The one-dimensional soft-Coulomb model of [He–H–H–H]²⁺

Three electrons on a continuous line repel by w(r) = 1/√(r² + 1), in atomic units. Fixed nuclei of charges 2, 1, 1 and 1 at x = −3.75, −1.25, 1.25 and 3.75 attract each with v(x) = −2/√((x + 3.75)² + 1) − 1/√((x + 1.25)² + 1) − 1/√((x − 1.25)² + 1) − 1/√((x − 3.75)² + 1). E is the lowest quartet. Nuclear repulsion is not included.

Bounds, including those on v and orbital energies, are rounded outwards (lower ones down, upper ones up). Gaps come from the printed numbers.

Cutting the line at ±12 with Neumann conditions can only lower E, and v ≥ −0.472 outside. With one, two or three electrons out there, their repulsion dropped and the rest bounded as below, the energy is at least −3.977 − 0.472 = −4.449, −2.291 − 2 × 0.472 = −3.235 or −3 × 0.472 = −1.416. So a lower bound for |x| < 12 holds on the whole line, up to −4.449.

At the nuclei, v(−3.75) = −2 − 1/√7.25 − 1/√26 − 1/√57.25 = −2.700, v(−1.25) = −2/√7.25 − 1 − 1/√7.25 − 1/√26 = −2.310, v(1.25) = −2/√26 − 1/√7.25 − 1 − 1/√7.25 = −2.135 and v(3.75) = −2/√57.25 − 1/√26 − 1/√7.25 − 1 = −1.832. Inside the cuts, orbitals 1 to 5 have energies of at least −2.291, −1.978, −1.738, −1.454, −1.199. Dropping w gives E ≥ −2.291 − 1.978 − 1.738 = −6.007.

A preliminary trial state gives E ≤ −5.12. Bazley's inequality w ≥ P[P(w + c)⁻¹P]⁻¹P − c holds for any projection P and shift c > 0. If P keeps the orbital products with energy under the cutoff −5.12 + 3c, all others stay at or above −5.12, and a finite matrix gives the bound. Projected singly, the pairs in the orbitals (1,2,3), even or odd under exchange, would trade means for harmonic means:
pair | number | ⟨w⟩ | 1/⟨1/(w + 0.05)⟩ − 0.05
(1,2) odd | 1 | 0.419 − 0.086 ≈ 0.333 | 0.289
(1,3) odd | 1 | 0.367 − 0.056 ≈ 0.311 | 0.252
(2,3) odd | 1 | 0.442 − 0.125 ≈ 0.317 | 0.260
First order is about −6.007 + 0.333 + 0.311 + 0.317 ≈ −5.046. The cutoff −4.97 keeps eight quartets and gives −5.141. The best trial state's main configurations in the first eight orbitals have these uncertified weights.
orbitals | energy | in that matrix's lowest state | in the best trial state
(1,2,3) | −2.291 − 1.978 − 1.738 = −6.007 | 0.8542 | 0.8336
(1,2,4) | −2.291 − 1.978 − 1.454 = −5.723 | 0.1067 | 0.1159
(1,2,5) | −2.291 − 1.978 − 1.199 = −5.468 | 0.0173 | 0.0203
(1,3,4) | −2.291 − 1.738 − 1.454 = −5.483 | 0.0144 | 0.0159
(2,3,4) | −1.978 − 1.738 − 1.454 = −5.170 | 0.0067 | 0.0083
(2,3,5) | −1.978 − 1.738 − 1.199 = −4.915 | left out | 0.0017
(3,4,5) | −1.738 − 1.454 − 1.199 = −4.391 | left out | 0.0008
all others | – | 0.0007 | 0.0035

Rayleigh–Ritz with walls at ±12 gives upper bounds, and gaps are relative to w's effect, 0.885.
c | cutoff | Neumann states | lower | upper | gap | time
0.05 | −4.97 | 8 | −5.141 | −5.114 | 3.1% | 30 ms
0.2 | −4.52 | 21 | −5.1270 | −5.1184 | 0.97% | 30 ms
0.5 | −3.62 | 73 | −5.1236 | −5.1217 | 0.21% | 40 ms
1 | −2.12 | 284 | −5.12259 | −5.12222 | 0.042% | 60 ms
2 | 0.88 | 1125 | −5.122365 | −5.122321 | 0.0050% | 0.53 s
So −5.122365 ≤ E ≤ −5.122321. The trial state has ⟨Σw⟩ ≈ 0.817 and largest natural occupations 0.999, 0.997, 0.996, 0.003, with 1.02, 0.80, 0.59 and 0.59 electrons nearest to x = −3.75, −1.25, 1.25 and 3.75.

Moving the four nuclei gives:
spacings | nuclear repulsion | that plus E
1.5, 1.5, 1.5 | 4w(1.5) + 3w(3) + 2w(4.5) = 3.6013 | [−2.34789, −2.34752]
2, 2, 2 | 4w(2) + 3w(4) + 2w(6) = 2.8453 | [−2.65925, −2.65905]
2.5, 2.5, 2.5 | 4w(2.5) + 3w(5) + 2w(7.5) = 2.3382386 | [−2.784127, −2.784082]
3, 3, 3 | 4w(3) + 3w(6) + 2w(9) = 1.9790 | [−2.82622, −2.82600]
4, 4, 4 | 4w(4) + 3w(8) + 2w(12) = 1.5083 | [−2.82509, −2.82501]
So along this path the total has a local minimum between (2.5, 2.5, 2.5) and (4, 4, 4).